Enclosing the natural occupation numbers of HSCu

HSCu lies in the yz plane, with z pointing from S to Cu and H on the +y side. It has S–H = 1.36 Å, S–Cu = 2.14 Å and ∠HSCu = 93°. Ĥ is the Coulomb Hamiltonian of 6 electrons (40 more are frozen) in 10 orbitals: 16a′² 17a′² 6a″² of Hartree–Fock (RHF) in def2-TZVP, and the span of their 7 most occupied MP2 natural virtuals. Its rounded integrals define a finite-basis problem, not the continuum one. Energies are in mEh, with totals counted from E(RHF) = −2037.078 Eh. The Fock levels are 16a′ −462 (57% on S), 17a′ −346 (80% on S), 6a″ −318 (98% on S), 18a′ 347, 19a′ 403, 7a″ 501, 20a′ 502, 8a″ 591, 21a′ 595 and 9a″ 641. Percentages are uncertified weights of orbitals on atoms and, below, of vectors in excitations i → a of the RHF determinant (only the largest are listed).

ψ is the lowest of 2510 ¹A′ states (in Cs), and n₁ ≥ … ≥ n₁₀ are the eigenvalues of its spin-summed one-electron density matrix. Given sharp floors L under its energy and β under the next level, bound them from the energies E and occupations of trial states φ: the normalized Møller–Plesset wavefunctions through a given order. Bounds are rounded outwards. Widths are taken from the printed bounds; other table entries, intermediate steps and diagnostics use unrounded values.

As an exception, sums of occupations come from their rounded bounds. The margin (±) from Weyl's inequality is rounded up.

The second ¹A′ level (71% 17a′ → 18a′), rounded down, is β = 336. A verified Cholesky factorization of Ĥ − β plus a rank-one term proves that only ψ lies below it (this step needs the whole matrix, and is not timed below). A converged Temple bound gives L ≈ −89.8983. By Eckart, the angle between φ and ψ has sin²θ ≤ (E − L)/(β − L). Half of any orbital's occupation is a probability, sin²α, and no measurement separates two states by more than their angle, so α moves by at most θ. By min–max this holds for each n_k.

Order 2 lies 0.55386 above L, so θ ≤ arcsin √(0.55386/425.898) ≈ 0.03607. Its n₄ = 0.0244 has α = 0.1107, so ψ's lies between 2 sin²(0.1107 − θ) and 2 sin²(0.1107 + θ), in [0.011, 0.043]. Its n₃ = 1.9545 has α = 1.4195, so ψ's lies between 2 sin²(1.4195 − θ) and 2 sin²(1.4195 + θ), in [1.930, 1.974]. Weyl's inequality with the trace distance gives only n₄ = 0.0244 ± 0.0722, which does not even prove it positive. The last column divides by the uncertified true n₄ = 0.0272.
φ | dimension | ms to find φ | E − L | θ ≤ | true θ (uncertified) | n₃ of φ | of ψ | n₄ of φ | of ψ | width/n₄
RHF | 1 | <0.1 | 89.9 | 0.478 | 0.25 | 2 | [1.577, 2] | 0 | [0, 0.423] | 16
order 1 | 133 | 6 | 5.48 | 0.114 | 0.065 | 1.9668 | [1.884, 2] | 0.0179 | [0, 0.086] | 3.2
order 2 | 1518 | 12 | 0.554 | 0.0361 | 0.021 | 1.9545 | [1.930, 1.974] | 0.0244 | [0.011, 0.043] | 1.2
order 3 | 2510 | 18 | 0.0561 | 0.0115 | 0.0068 | 1.9523 | [1.944, 1.960] | 0.0263 | [0.021, 0.032] | 0.40
order 4 | 2510 | 24 | 0.00598 | 0.00375 | 0.0021 | 1.9518 | [1.9494, 1.9541] | 0.0269 | [0.0251, 0.0287] | 0.13
order 6 | 2510 | 36 | 6.80×10⁻⁵ | 0.000400 | 0.00021 | 1.9516 | [1.95140, 1.95190] | 0.0272 | [0.02697, 0.02735] | 0.014

With order 6's θ ≤ 0.000400:
occupation | φ's natural orbital | in φ | α | in ψ
n₁ | 93% 16a′ | 1.97266 | 1.45360 | [1.97247, 1.97285]
n₂ | 93% 17a′ | 1.95354 | 1.41779 | [1.95330, 1.95379]
n₃ | 100% 6a″ | 1.95165 | 1.41467 | [1.95140, 1.95190]
n₄ | 81% 18a′ | 0.02716 | 0.11680 | [0.02697, 0.02735]
n₅ | 51% 21a′ | 0.02230 | 0.10580 | [0.02213, 0.02248]
n₆ | 84% 7a″ | 0.02168 | 0.10429 | [0.02151, 0.02185]
n₇ | 85% 20a′ | 0.01657 | 0.09114 | [0.01642, 0.01672]
n₈ | 92% 8a″ | 0.01609 | 0.08982 | [0.01594, 0.01624]
n₉ | 50% 19a′ | 0.00971 | 0.06974 | [0.00959, 0.00983]
n₁₀ | 89% 9a″ | 0.00864 | 0.06578 | [0.00853, 0.00875]

The weak occupations, from n₄ on, add up to [0.1210, 0.1233], while 6 less the others gives [0.1214, 0.1229]. Between 0.02 and 1.98, a common rule for choosing active orbitals, lie n₁ to n₆, and provably no others. Lowering L by 0.1 would widen n₄ to [0.020, 0.035], by 1 to [0.009, 0.055] and by 10 to [0, 0.142].

Varying ∠HSCu, with new orbitals, order 6 gives:
∠HSCu | E − L | β − L | θ ≤ | n₃ of φ | of ψ | n₄ of φ | of ψ
93° | 6.80×10⁻⁵ | 426 | 0.000400 | 1.9516 (6a″) | [1.95140, 1.95190] | 0.0272 (18a′) | [0.02697, 0.02735]
120° | 7.77×10⁻⁵ | 410 | 0.000436 | 1.9511 (6a″) | [1.95083, 1.95138] | 0.0252 (18a′) | [0.02497, 0.02537]
140° | 8.38×10⁻⁵ | 388 | 0.000465 | 1.9504 (6a″) | [1.95008, 1.95067] | 0.0251 (18a′) | [0.02491, 0.02534]
160° | 9.33×10⁻⁵ | 367 | 0.000505 | 1.9496 (6a″) | [1.94932, 1.94996] | 0.0270 (18a′) | [0.02676, 0.02723]